A moment bootstrap for the spinless t–V model on the chain of face-sharing octahedra at n = 1/2

Spinless fermions move on an infinite one-dimensional lattice with sites A, B and C in each cell. Each cell's bonds, with the far end's cell offset in brackets, are of two types:
  α (in triangles): A–B, A–C, B–C, with t = 1, V = 2
  β (between triangles): A–B(1), A–C(1), B–A(1), B–C(1), C–A(1), C–B(1), with t = 0.25, V = 0.5
Each site has six bonds.

  H = Σ_bonds [−t T_ij + V q_i q_j],

with T_ij = c†_i c_j + h.c. and q_i = n_i − ½. There are n = 1/2 fermions per site, or 3/2 per cell, and e is the ground-state energy per site. Which families of operators raise the lower bound on e most?

Bounds on e are rounded outwards (lower ones down, upper ones up), and a tiny safety margin can shift even round values. Gaps and percentages come from the rounded bounds.

For any operators O_a, the matrix ⟨O_a† O_b⟩ is positive semidefinite. The expectation values (moments) of a ground state averaged over the symmetries of H obey this. So the least energy of all symmetric moments that do, and that have the given density, is a lower bound, which a sum of squares certifies. Sites are named by position, so B1 is site B of cell 1. The equation of motion
  [c(A1), H] = −0.25 [c(B0) + c(C0) + c(B2) + c(C2)] − [c(B1) + c(C1)] + 0.5 [q(B0) + q(C0) + q(B2) + q(C2)] c(A1) + 2 [q(B1) + q(C1)] c(A1)
suggests which O to try.

Positive density matrices on single bonds, kept throughout, give e ≥ −2.25001. At that optimum the amplitudes g = ⟨c†_i c_j⟩ around a site have Σg² = 6 × 0.500² ≈ 1.500, above Pauli's limit ⟨n⟩(1 − ⟨n⟩) = 0.500 × 0.500 ≈ 0.250. Operators are taken from windows: those of radius 0 to 4, counted in bonds, around the site A0 hold 1, 7, 15, 21 and 27 sites. Taking as O every c_i and c†_i in the largest window gives −1.32629. With windows of radius 0, 1, 2, 3 and 4 this bound is −2.25001, −1.34471, −1.32864, −1.32700 and −1.32629.

Upper bounds come from trial states. Uncorrelated sites, filled at random, have energy 0. A Hartree–Fock state (densities that differ by up to 0.32 on equivalent sites) gives e ≤ −0.73699. Matrix-product states of bond dimension 16, 40 and 100 give e ≤ −0.74158, −0.74207 and −0.74219. A gap is the distance from a lower bound to −0.74219, relative to the energy 0.74219 gained over the uncorrelated sites.

Each round now tries every remaining family and keeps the best. One-site operators fill the window of radius 3, and the others that of radius 2, which has 39 bonds. Here a pair i, j is a bond; a triple i, j, k is any three connected sites; l is two bonds from i. Adjoints are included. The 6-site ρ is the density matrix of the sites A0 B0 C0 A1 B1 C1. A ground state also has ⟨[H, O]⟩ = 0, which is tried for number-conserving O of low degree whose equation needs no new moments. Each entry is the rise of the rounded lower bound, in percent of the distance 0.58410 from −1.32629 to the upper bound, and 0 stands for anything under 0.05.
family | new moments at first | round 1 | round 2 | round 3
{n_i, c†_i c_j} | 101 | 88.2 | 0.7 | 1.7
c_i c_j | 39 | 87.7 | 0 | 0.3
q_i c_j | 163 | 95.4 | kept | kept
q_i q_j | 34 | 85.6 | 0 | 0
c_i c_j c_k | 376 | 85.6 | 0.5 | 0.1
c_i c_l | 51 | 0 | 0 | 0
6-site ρ | 61 | 93.7 | 1.2 | kept
⟨[H, O]⟩ = 0 | 0 | no equations | no equations | no equations
Once 6-site ρ is in, the gain from {n_i, c†_i c_j} grows from 0.7% to 1.7%. Most of what 6-site ρ offered in round 1 is also supplied by q_i c_j. Most of what c_i c_j offered in round 1 is also supplied by q_i c_j.

In the ladder each row adds to those above it. The last columns are some uncertified means at one optimum. Sums and limits use their unrounded values.
added | moments | largest matrix | seconds for this solve alone | lower bound | gap | T_ij on α | q_i q_j on α | T_ij on β | q_i q_j on β | Σg² | Pauli's limit
bonds only | 5 | 2 | <0.1 | −2.25001 | 203% | 1.000 | −0.250 | 1.000 | −0.250 | 1.500 | 0.250
c_i | 20 | 27 | <0.1 | −1.32629 | 79% | 0.500 | −0.250 | 0.153 | −0.250 | 0.148 | 0.250
q_i c_j | 183 | 105 | 0.3 | −0.76913 | 3.6% | 0.493 | −0.084 | 0.127 | −0.045 | 0.138 | 0.250
6-site ρ | 223 | 105 | 0.5 | −0.76187 | 2.7% | 0.494 | −0.083 | 0.127 | −0.038 | 0.138 | 0.250
{n_i, c†_i c_j} | 304 | 105 | 0.7 | −0.75210 | 1.3% | 0.491 | −0.083 | 0.122 | −0.034 | 0.135 | 0.250
all the others at once | 743 | 139 | 4 | −0.75152 | 1.3% | 0.492 | −0.083 | 0.114 | −0.036 | 0.134 | 0.250

From the bound −0.75210 after round 3, leaving out 6-site ρ costs 0.01285; {n_i, c†_i c_j} costs 0.00977; c_i costs 0.00042; q_i c_j costs 0.00035.

The gap 0.00933 of the best bound splits among the terms of H by the difference of their uncertified means:
term | coefficient per site | mean in the bound | in the best trial state | part of the gap
T_ij on α bonds | −1 | 0.4925 | 0.4960 | −0.0035
q_i q_j on α bonds | 2 | −0.0833 | −0.0832 | 0.0002
T_ij on β bonds | −0.5 | 0.1139 | 0.1045 | 0.0047
q_i q_j on β bonds | 1 | −0.0355 | −0.0276 | 0.0079

Result: −0.75152 ≤ e ≤ −0.74219, a gap of 1.3%.